Temple and Lehmann bounds for a Coulomb-plus-two-thirds-power potential for strangeonium in the p wave

In the continuum in three dimensions, H = −2∇² + V(r), in GeV and GeV⁻¹, for two quarks of mass 0.5, with V(r) = −0.4/r + 0.4r^(2/3). Bound the lowest level E with ℓ = 1, using N-term polynomials in r times r² e^(−0.5r) or in r² times r² e^(−0.04r²) as reduced radial functions. Errors are relative to the kinetic energy.

Bounds are rounded outwards (lower ones down, upper ones up), and Temple's parameter ρ is rounded down. Errors and the gap come from the printed numbers.

Temple's bound, E ≥ ⟨H⟩ − σ²/(ρ − ⟨H⟩) with σ² = ⟨H²⟩ − ⟨H⟩², follows from (H − E)(H − ρ) ≥ 0. It needs a ρ above ⟨H⟩ and no higher than the rest of this sector's spectrum. Interval arithmetic shows V + 4/r² ≥ 2.6609 + 0.025258/sinh²(0.1r) − 1.959162 sech²(0.1r). That Pöschl–Teller potential, a constant plus 2[α²s(s − 1)/sinh²(αr) − α²b(b + 1) sech²(αr)] with α = 0.1, s = 1.73 and b = 9.41, adds 2[−α²(b − s − 2n)²] to that constant for n nodes. It therefore has its second level at 2.6609 + 2[−(0.1·5.68)²] ≈ 2.0157, so take ρ = 2.01. For reference, node counting gives 1.51069961 < E < 1.51069962, with a kinetic energy near 0.435. The tables give the N-term Ritz upper bound, that state's variance and Temple bound, and Lehmann's lower bound. Brackets give errors from the middle of the node count's interval.

For u = r² e^(−0.5r), Hu/u = 3.6/r − 0.5 + 0.4r^(2/3). ⟨1/r⟩ = 1/4 = 0.25 and ⟨r^(2/3)⟩ ≈ 2.86055, so ⟨H⟩ ≈ 1.54422. The square is 12.96/r² − 3.6/r + 2.88/r^(1/3) + 0.25 − 0.4r^(2/3) + 0.16r^(4/3), so ⟨H²⟩ ≈ 1.08000 − 0.90000 + 1.76537 + 0.25000 − 1.14422 + 1.42681 ≈ 2.47796 and σ² ≈ 0.09334. Temple subtracts 0.09334/0.4658 ≈ 0.2004.
With u normalized and ru added, the matrices of 1, H and H² are S ≈ [[1, 5], [5, 30]], H ≈ [[1.54422, 7.58392], [7.58392, 48.2261]] and G ≈ [[2.47796, 11.4078], [11.4078, 79.1468]]. From the unrounded entries, Ritz's equation is λ² − 3.74271λ + 3.39119 ≈ 0. Lehmann's bound, the best Temple bound in the span, is the root below ρ of det(G − ρH − λ(H − ρS)), here λ² − 6.72015λ + 7.81970 ≈ 0.
N | Ritz | its σ² | its Temple bound | Lehmann
1 | 1.5443 (7.7%) | 0.0933 | 1.343 (39%) | 1.343 (39%)
2 | 1.5386 (6.4%) | 0.0550 | 1.421 (21%) | 1.497 (3.1%)
3 | 1.51332 (0.60%) | 0.00352 | 1.5062 (1.0%) | 1.5083 (0.55%)
4 | 1.51146 (0.17%) | 0.00524 | 1.5009 (2.3%) | 1.5084 (0.53%)
6 | 1.510752 (0.012%) | 0.000126 | 1.51049 (0.048%) | 1.51058 (0.027%)
8 | 1.5107060 (0.0015%) | 0.0000675 | 1.51057 (0.030%) | 1.510657 (0.0098%)
At N = 8 (90 ms), the Ritz state's innermost 1% of probability carries 77% of σ², and its outermost 1% carries 8%. The node count's ρ = 2.035 would take Lehmann's bound to 1.510685 (0.0034%).

For u = r² e^(−0.04r²), Hu/u = −0.4/r + 0.8 + 0.4r^(2/3) − 0.0128r². ⟨1/r⟩ = 4√2/(15√π) ≈ 0.2127692, ⟨r^(2/3)⟩ ≈ 3.010736 and ⟨r²⟩ = 125/4 = 31.25, so ⟨H⟩ ≈ 1.5191867. The square is 0.16/r² − 0.64/r − 0.32/r^(1/3) + 0.64 + 0.64r^(2/3) + 0.01024r + 0.16r^(4/3) − 0.02048r² − 0.01024r^(8/3) + 0.00016384r⁴, so ⟨H²⟩ ≈ 0.008533 − 0.136172 − 0.188138 + 0.640000 + 1.926871 + 0.054469 + 1.520242 − 0.640000 − 1.091894 + 0.224000 ≈ 2.317911 and σ² ≈ 0.009983. Temple subtracts 0.009983/0.4908 ≈ 0.02034.
Adding r²u gives S ≈ [[1, 31.25], [31.25, 1367.19]], H ≈ [[1.51919, 48.0244], [48.0244, 2323.33]] and G ≈ [[2.31791, 74.3625], [74.3625, 4053.15]]. From the unrounded entries, Ritz's equation is λ² − 3.580981λ + 3.131477 ≈ 0. Lehmann's is λ² − 3.953053λ + 3.678479 ≈ 0.
N | Ritz | its σ² | its Temple bound | Lehmann
1 | 1.5192 (2.0%) | 0.00998 | 1.498 (2.9%) | 1.498 (2.9%)
2 | 1.5178 (1.6%) | 0.00945 | 1.498 (2.9%) | 1.498 (2.9%)
3 | 1.5122 (0.34%) | 0.00359 | 1.5049 (1.3%) | 1.5071 (0.83%)
4 | 1.51153 (0.19%) | 0.00247 | 1.5065 (0.97%) | 1.5072 (0.80%)
6 | 1.51092 (0.051%) | 0.00104 | 1.5088 (0.44%) | 1.5090 (0.39%)
8 | 1.510785 (0.020%) | 0.000564 | 1.5096 (0.25%) | 1.50973 (0.22%)
At N = 8 (0.2 s), the Ritz state's innermost 1% of probability carries 62% of σ², and its outermost 1% carries 6%.

With ρ = 2.01, the tables give at best 1.510657 ≤ E ≤ 1.5107060, a gap of 0.011%.